11 + 4 unequal charges on the sphere S³ with the Coulomb repulsion 1/r

15 classical particles lie on the unit sphere in ℝ⁴: 11 of kind A with charge q = 1 and 4 of kind B with charge q = 10. A pair at chord distance r has the energy qq′ times 1/r. Enclose the lowest total energy E₀.

Bounds are rounded outwards (lower ones down, upper ones up). Unless stated otherwise, gaps come from the printed bounds.

With t = x·y = 1 − r²/2, two unit charges have f(t) = 1/(2 − 2t)^(1/2). The zonal polynomials of S³ are P₁ = t, P₂ = (4t² − 1)/3, P₃ = 2t³ − t, P₄ = (16t⁴ − 12t² + 1)/5, … By the addition theorem, Σ_ij z_i z_j P_k(t_ij) ≥ 0 for any weights z.

First take z = q. Then any h = Σ c_k P_k ≤ f with c₁, c₂, … ≥ 0 gives E₀ ≥ [2601c₀ − 411h(1)]/2, as Σq = 51 and Σq² = 411. That is the Delsarte–Yudin problem for M = 867/137 ≈ 6.328 equal particles. If their low multipoles vanished, a particle's partners would have Σ t^j = M⟨t^j⟩ − 1, with the uniform average ⟨t^j⟩, that is −1, 0.5821, −1, … The best h of degree m touches f at the nodes t of their Gauss or Radau rule, with weights w, and proves 205.5 Σ w f. The table uses the unrounded t and w.
m | t (w) | f(t) | lower bound
1 | −0.188 (5.33) | 0.6488 | 710.4
2 | −1 (0.54), −0.097 (4.79) | 0.5000, 0.6753 | 720.0

A single h touches f at the same t for all pairs, whatever their charges. Instead give pairs of the kinds a and b their own h_ab = c_ab + Σ G_k[a, b] P_k ≤ f. If the matrices G_k are positive semidefinite, each multipole term T_k = ½ Σ_ij q_i q_j G_k[a_i, a_j] P_k(t_ij) is nonnegative, and E is a constant plus Σ_pairs qq′(f − h_ab) + Σ T_k. A certificate of degree 4, checked in interval arithmetic, is
h_AA = 0.80129 + 0.5414 P₁ + 0.4016 P₂ + 0.2612 P₃ + 0.0996 P₄
h_AB = 0.76333 + 0.3969 P₁ + 0.1663 P₂ + 0.0249 P₃ − 0.0128 P₄
h_BB = 0.72154 + 0.291 P₁ + 0.0689 P₂ + 0.0024 P₃ + 0.0017 P₄
The G_k pass an exact positivity test, with determinants 1.8×10⁻⁵, 1.5×10⁻⁵, 6.9×10⁻⁶, 5.5×10⁻⁶. The constant is qq′c_ab for each pair, less ½q² Σ_k G_k[a, a] for each particle:
E₀ ≥ 55 × 0.80129 + 440 × 0.76333 + 600 × 0.72154 − 5.5 × 1.3038 − 200 × 0.364 = 732.88925.

Semidefinite programs give the best certificates. The middle columns are the dual optimum's nearest shell with at least 0.05 partners, as t (partners), and are uncertified.
degree | A around A | A around B | B around B | lower bound | seconds
1 | 0.115 (10) | −0.072 (11) | −0.298 (3) | 714.2 | 0.05
2 | 0.417 (6.35) | 0.099 (10.01) | −0.333 (3) | 727.88 | 0.07
4 | 0.639 (4.34) | 0.148 (8.95) | −0.32 (3) | 732.92 | 0.1
5 | 0.681 (3.19) | 0.177 (8.75) | −0.333 (3) | 733.685 | 0.1
9 | 0.677 (3.17) | 0.182 (8.64) | −0.333 (3) | 733.733 | 0.3
16 | 0.677 (3.17) | 0.182 (8.64) | −0.333 (3) | 733.733 | 0.5

The best of 800 numerical descents has its nearest pairs in these ranges (up to four in a row).
pairs | t (partners) | energy of all such pairs
A around A | 0.67 to 0.66 (4.36), 0.34 (0.55), 0.07 (2.18), −0.07 (1.09) | 50.338
A around B | 0.2 to 0.16 (7), −0.49 (3), −0.97 (1) | 309.056
B around B | −0.28 (3) | 375.020
So 733.733 ≤ E₀ ≤ 734.414. Relative to the correlation energy (the 195.1 saved over random positions), the gap is 7.4% with a single h of degree 2, and with matrices 10% at degree 1, 3.3% at 2, 0.77% at 4, 0.37% at 5, 0.35% at 9 and 0.35% at 16.

From unrounded values, the last gap comes from T₅ (30%), T₄ (28%), f − h on BB pairs (10%), f − h on AB pairs (9%) and other terms, each no larger (23% in all). In the degree-16 certificate, the top eigenvectors of G₁, G₂, …, times the charges, weight a B 7.14, 4, 0.92, −1.26, −1.81, −0.24 times as much as an A, against the charge ratio 10.